Sums of squares for a spin-½ chain of period two with YY, XX, ZZ, X and Z terms

Each cell n ∈ ℤ has two spins ½, with Pauli matrices (Xₙ, Yₙ, Zₙ) and (X′ₙ, Y′ₙ, Z′ₙ), and

H = Σₙ [Y′ₙYₙ₊₁ − 0.5 XₙX′ₙ − ZₙZ′ₙ + 0.5 X′ₙ − 1.5 Zₙ].

Bound the ground-state energy per cell, e, by writing H as a constant plus squares.

Bounds are rounded outwards (lower ones down, upper ones up), but values after ≈ are rounded to the nearest. Gaps come from the printed numbers, unless stated otherwise.

Term by term, e ≥ −4.5. Anticommuting terms do better: (Y′₁Y₂ − 0.5X₂X′₂ − 1.5Z₂)² = 3.5 and (−Z₁Z′₁ + 0.5X′₁)² = 1.25, so e ≥ −√3.5 − √1.25 ≥ −2.989.

A square A†A has a nonnegative mean, and a Pauli string's lies in [−1, 1]. Write ≃ for equality once summed over translates.
A = 12 + 5X′₂ + Y′₁Y₂ − 10Z₂Z′₂ + 4Y′₂Y₃ has A†A = 286 + 120X′₂ + 24Y′₁Y₂ − 240Z₂Z′₂ + 96Y′₂Y₃ + 10Y′₁Y₂X′₂ + 8Y′₁Y₂Y′₂Y₃ ≃ 286 + 120X′₁ − 240Z₁Z′₁ + 120Y′₁Y₂ + 10Y′₁Y₂X′₂ + 8Y′₁Y₂Y′₂Y₃.
B = 5 − 7iY′₁X₂ + 8Y′₁Y₂ − 8X₂X′₂ − 7iY₂X′₂ has B†B = 251 − 224Z₂ + 80Y′₁Y₂ − 80X₂X′₂ ≃ 251 − 224Z₁ − 80X₁X′₁ + 80Y′₁Y₂.
C = X′₂ + 3iY′₁X₂ − 3Y′₁Y₂ + Y′₂Y₃ has C†C = 20 − 18Z₂ − 6Y′₁Y₂X′₂ − 6Y′₁Y₂Y′₂Y₃ ≃ 20 − 18Z₁ − 6Y′₁Y₂X′₂ − 6Y′₁Y₂Y′₂Y₃.
The summand of H is then ≃ (1/240) A†A + (1/160) B†B + (1/180) C†C − 827/288 − (1/120) Y′₁Y₂X′₂, so e ≥ −827/288 − 1/120 = −4147/1440 ≈ −2.8799.

Matrix-product states of bond dimension χ give e ≤ −2.83534 (χ = 2) and −2.836042 (χ = 4 to 32). From its unrounded means, the best has ⟨A†A⟩ = 4.22, ⟨B†B⟩ = 1.21 and ⟨C†C⟩ = 2.09. With their weights these contribute 0.0176 + 0.0076 + 0.0116 = 0.0368 to its excess of about 0.0438 over −4147/1440, and the leftover strings the rest. The best product state found has −2.629365, which puts the correlation energy at about 0.206677. Gaps to −2.836042 below are fractions of that.

A semidefinite program finds the best squares built from all strings, of limited length, in a window of sites (ordered 1, 1′, 2, …), with leftover terms of H bounded by their size:

most factors | most sites spanned | window | strings | e ≥ | gap | time
1 | 1 | 4 | 13 | −2.983 | 71% | 0.02 s
1 | 1 | 12 | 37 | −2.973 | 66% | 0.03 s
2 | 2 | 4 | 40 | −2.8431 | 3.4% | 0.03 s
2 | 2 | 10 | 112 | −2.83646 | 0.20% | 0.6 s
2 | 3 | 6 | 100 | −2.83639 | 0.17% | 0.3 s
3 | 3 | 4 | 112 | −2.8429 | 3.3% | 0.2 s
3 | 3 | 6 | 208 | −2.83631 | 0.13% | 3 s
2 | 3 | 10 | 184 | −2.836083 | 0.020% | 5 s

So −2.836083 ≤ e ≤ −2.836042. The lower bound comes from the row (2, 3, 10), by a separate certificate that is not printed. The row (2, 3, 6) falls from −2.83639 to −2.83646 when the squares may not use Yₙ anywhere, −2.83645 without Xₙ, −2.83644 without Y′ₙ, −2.83644 without Z′ₙ, −2.83643 without XₙZ′ₙ, −2.83643 without Zₙ and −2.83643 without X′ₙ. Dropping the identity alone widens its unrounded gap by under 3%. Other strings, which it uses no more than these, were not tested.

uncertified mean | best row's optimum | trial state
Y′ₙYₙ₊₁ | −0.273 | −0.273
XₙX′ₙ | 0.289 | 0.289
ZₙZ′ₙ | 0.822 | 0.822
X′ₙ | −0.450 | −0.450
Zₙ | 0.915 | 0.915
Y′ₙYₙ₊₁X′ₙ₊₁ | 0.154 | 0.154
Y′ₙYₙ₊₁Y′ₙ₊₁Yₙ₊₂ | 0.088 | 0.087